Glauber dynamics of the three-state Potts model on the square–octagon lattice

Every site of the square–octagon lattice (each site has 2 square bonds and 1 linking bond) has a colour a, b or c. A configuration's weight has a factor 2/3 per square bond with equal colours and 1/4 per linking bond with equal colours. At rate 1 each site is redrawn given the rest. Bound the generator's least nonzero decay rate Δ, for all large periodic systems whose sides are multiples of 6 cells.

All bounds and ranges are rounded outwards (lower limits down, upper ones up). The percentage width comes from the printed bounds.

Dobrushin's bound. A one-site difference between two coupled copies heals at rate 1. It spreads to a neighbour no faster than its influence, the total variation by which it changes that neighbour's law. So Δ ≥ 1 − Σ influence. Throughout, outside neighbours are treated as independent, even if shared or adjacent, which only adds cases. A site's law, as one neighbour (the partner) changes, with one row for each value of its odds, up to symmetry:
other neighbours | odds a:b:c without the partner | odds if the partner is a, b, c | influence
square bond:
square a, linking b | 8:3:12 | 16:9:36, 4:1:6, 8:3:8 | 196/1159
square a, linking a | 1:6:6 | 1:9:9, 1:4:6, 1:6:4 | 2/11
linking bond:
square ab | 2:2:3 | 1:4:6, 4:1:6, 8:8:3 | 81/209
square aa | 4:9:9 | 1:9:9, 16:9:36, 16:36:9 | 27/61
Here 1 − (2·2/11 + 1·27/61) gives Δ ≥ 130/671.

Pairs. Minus the generator is a sum H of projectors hₓ = 1 − (conditional average over site x), which commute unless adjacent, so H² ≥ H + Σ{h,h′} over bonds. Also {h,h′} ≥ −c(h + h′), with c the two sites' maximal correlation given the rest. The largest distinct values:
bond | their odds without each other | joint weights | c²
square | 1:6:6, 1:6:6 | [[1,9,9], [9,36,54], [9,54,36]] | 4/121
linking | 4:9:9, 4:9:9 | [[16,144,144], [144,81,324], [144,324,81]] | 729/3721
So the largest c on each bond equals the largest influence, and this gains nothing on Dobrushin.

The coefficient of h may depend on the other sites, which h leaves alone. An exact check shows {h,h′} + ah + a′h′ ≥ 0 with these a, listed by the site's odds without its partner, for partner a, b, c:
square bond: 1:6:6 → 0.08, 0.2, 0.2; 8:3:12 → 0.16, 0.08, 0.23; 8:12:3 → 0.16, 0.23, 0.08; 3:8:12 → 0.08, 0.16, 0.23; 6:1:6 → 0.2, 0.08, 0.2; 12:8:3 → 0.23, 0.16, 0.08; 3:12:8 → 0.08, 0.23, 0.16; 12:3:8 → 0.23, 0.08, 0.16; 6:6:1 → 0.2, 0.2, 0.08
linking bond: 4:9:9 → 0.55, 0.4, 0.4; 9:4:9 → 0.4, 0.55, 0.4; 9:9:4 → 0.4, 0.4, 0.55; 2:2:3 → 0.44, 0.44, 0.26; 2:3:2 → 0.44, 0.26, 0.44; 3:2:2 → 0.26, 0.44, 0.44
Over its bonds, a site's a add up, for example, to 0.2 + 0.08 + 0.44 = 0.72 amid square ab, linking a; 0.2 + 0.08 + 0.44 = 0.72 amid square ac, linking a; 2·0.16 + 0.4 = 0.72 amid square aa, linking b; 0.08 + 0.2 + 0.44 = 0.72 amid square ab, linking b; 0.08 + 0.2 + 0.44 = 0.72 amid square ac, linking c; 0.2 + 0.08 + 0.44 = 0.72 amid square bc, linking b; 0.08 + 0.2 + 0.44 = 0.72 amid square bc, linking c. The largest possible sum is 0.72, so Δ ≥ 0.28.

Clusters. A semidefinite program shares the products in H² among the bonds and the connected sets of k sites, so that each set's Σb{h,h′} + Σah is ≥ 0 for every boundary. Then Δ ≥ 1 − Σa, summed over the sets that contain a site.
k | shapes | boundary cases | Δ ≥ (each a constant) | Δ ≥ (each a depends on the neighbours) | unknowns in the latter | seconds
2 | 2 | 66 | 0.193 | 0.297 | 45 | 0.07
3 | 2 | 363 | 0.312 | 0.368 | 167 | 6
Without the positive products of non-neighbours, k = 3 gives 0.351.

Upper bound. Δ ≤ ⟨H²⟩/⟨H⟩ for any test function. Take Σεₓuₓ, with u = 0, 1, −1 on a, b, c and ε alternating in sign. With dₓ = hₓuₓ, the ratio is 1 + 2Σ_bonds Re(ε*ε′)⟨dd′⟩/Σ_sites |ε|²⟨d²⟩. Each average lies between its extremes over all boundary conditions of a surrounding patch:
patch | ⟨d²⟩ | ⟨dd′⟩ square | ⟨dd′⟩ linking | Δ ≤
6 sites (0.02 s) | 0.481 to 0.635 | 0.0451 to 0.0743 | 0.151 to 0.211 | 0.621
10 sites (0.04 s) | 0.547 to 0.613 | 0.0528 to 0.0711 | 0.165 to 0.2 | 0.559
12 sites (0.2 s) | 0.549 to 0.606 | 0.0574 to 0.0697 | 0.177 to 0.195 | 0.519
Per cell, the last is 1 + (−8·0.0574 − 4·0.177)/(4·0.606). So 0.368 ≤ Δ ≤ 0.519, a width of 29% of the upper bound.